Landau levels with both Rashba and Dresselhaus coupling

An electron in the continuum plane has H = ½π² + 0.4(σ_xπ_y − σ_yπ_x) + ½(σ_xπ_x − σ_yπ_y) − 0.1σ_z, with π = p + ½(−y, x) for a field B = 1, Pauli matrices σ and ħ = m = e = 1. With n the Landau index, the parity (−1)ⁿσ_z is conserved. Enclose E, the lowest Landau level of parity +1.

Bounds, including intermediate ones, are rounded outwards (lower ones down, upper ones up). Relative gaps and percentages come from the printed numbers.

The state (n, σ_z) has energy (n + ½) − 0.1σ_z. The Rashba term joins (n, ↑) to (n + 1, ↓), with the squared element 2·1·0.4²(n + 1) = 0.32(n + 1). The Dresselhaus term joins (n, ↓) to (n + 1, ↑), with ½(n + 1). The sector is a chain with energies aᵢ and bonds bᵢ from i to i + 1:
i | n, spin | aᵢ | bᵢ²
0 | 0, ↑ | 0.4 | 0.32
1 | 1, ↓ | 1.6 | 1
2 | 2, ↑ | 2.4 | 0.96
3 | 3, ↓ | 3.6 | 2
4 | 4, ↑ | 4.4 | 1.6
5 | 5, ↓ | 5.6 | 3
6 | 6, ↑ | 6.4 | 2.24
7 | 7, ↓ | 7.6 | 4

Completing the square on the lowering operator leaves 0.5 − 0.1 − 0.32 = 0.08 for ↑ and 0.5 + 0.1 − 0.5 = 0.1 for ↓, so H ≥ 0.08.

Cutting the chain gives upper bounds. For lower bounds, Cauchy–Schwarz trades each bond b of the tail for shifts −w and −b²/w of its two sites. If the tail then stays above ε, there are at most as many levels below ε as negative pivots dᵢ = aᵢ − ε − bᵢ²/dᵢ₊₁.

Keep 3 sites, with w alternating between 0.32 and 0.51 from b₂ on. Site 3 becomes 3.6 − 0.51 − 0.96/0.32 ≥ 0.090, and site 4 becomes 4.4 − 0.32 − 2/0.51 ≥ 0.158. Every two sites these rise by 0 and 0.039. At ε = 0.084:
  d₂ = 2.316 − 0.32 ≈ 1.996
  d₁ = 1.516 − 1/1.996 ≈ 1.015
  d₀ = 0.316 − 0.32/1.015 ≈ 0.00073
With no negative pivots, E ≥ 0.084. The plain cut at ε = 0.100 has
  d₂ = 2.3
  d₁ = 1.5 − 1/2.30 ≈ 1.06522
  d₀ = 0.3 − 0.32/1.06522 ≈ −0.00041
With one negative pivot, E ≤ 0.100.

Keep 6 sites, with w alternating between 0.51 and 0.32 from b₅ on. Site 6 becomes 6.4 − 0.32 − 3/0.51 ≥ 0.197647, and site 7 becomes 7.6 − 0.51 − 2.24/0.32 ≥ 0.090000. Every two sites these rise by 0.039 and 0. At ε = 0.084613:
  d₅ = 5.515387 − 0.51 ≈ 5.0054
  d₄ = 4.315387 − 1.6/5.0054 ≈ 3.99573
  d₃ = 3.515387 − 2/3.99573 ≈ 3.014853
  d₂ = 2.315387 − 0.96/3.014853 ≈ 1.9969635
  d₁ = 1.515387 − 1/1.9969635 ≈ 1.01462672
  d₀ = 0.315387 − 0.32/1.01462672 ≈ 0.000000076
With no negative pivots, E ≥ 0.084613. The plain cut at ε = 0.084635 has
  d₅ = 5.515365
  d₄ = 4.315365 − 1.6/5.515365 ≈ 4.02526634
  d₃ = 3.515365 − 2/4.02526634 ≈ 3.018503468
  d₂ = 2.315365 − 0.96/3.018503468 ≈ 1.9973266044
  d₁ = 1.515365 − 1/1.9973266044 ≈ 1.014695757
  d₀ = 0.315365 − 0.32/1.014695757 ≈ −0.00000047
With one negative pivot, E ≤ 0.084635.

In exact arithmetic, with gaps relative to the cyclotron energy 1:
sites | first w | lower | upper | relative gap | seconds
1 | 0.32 | 0.07 | 0.41 | 0.34 | 0.03
2 | 0.51 | 0.082 | 0.176 | 0.094 | 0.04
3 | 0.32 | 0.084 | 0.100 | 0.016 | 0.04
4 | 0.51 | 0.0845 | 0.0871 | 0.0026 | 0.03
5 | 0.32 | 0.08461 | 0.08483 | 2.2e-4 | 0.03
6 | 0.51 | 0.084613 | 0.084635 | 2.2e-5 | 0.03
8 | 0.51 | 0.084613507 | 0.084613593 | 8.6e-8 | 0.03

The eigenstate's weights on sites 0 to 5 are about 0.7153, 0.2223, 0.0557, 0.0059, 7.4e-4 and 4.7e-5 (uncertified). They give ⟨σ_z⟩ ≈ 0.543. Second-order perturbation theory from site 0 gives 0.4 − 0.32/1.2 ≈ 0.1333, which is above the best upper bound by 4.9% of 1.

The first three levels of each parity:
parity | level | lower | upper
+1 | 1 | 0.08461 | 0.08462
+1 | 2 | 1.00753 | 1.00754
+1 | 3 | 2.12018 | 2.12019
−1 | 1 | 0.09350 | 0.09351
−1 | 2 | 1.17141 | 1.17142
−1 | 3 | 2.05496 | 2.05497
The ground level has parity +1, and the first gap lies between 0.00888 and 0.00890, against 0.2 without spin–orbit coupling.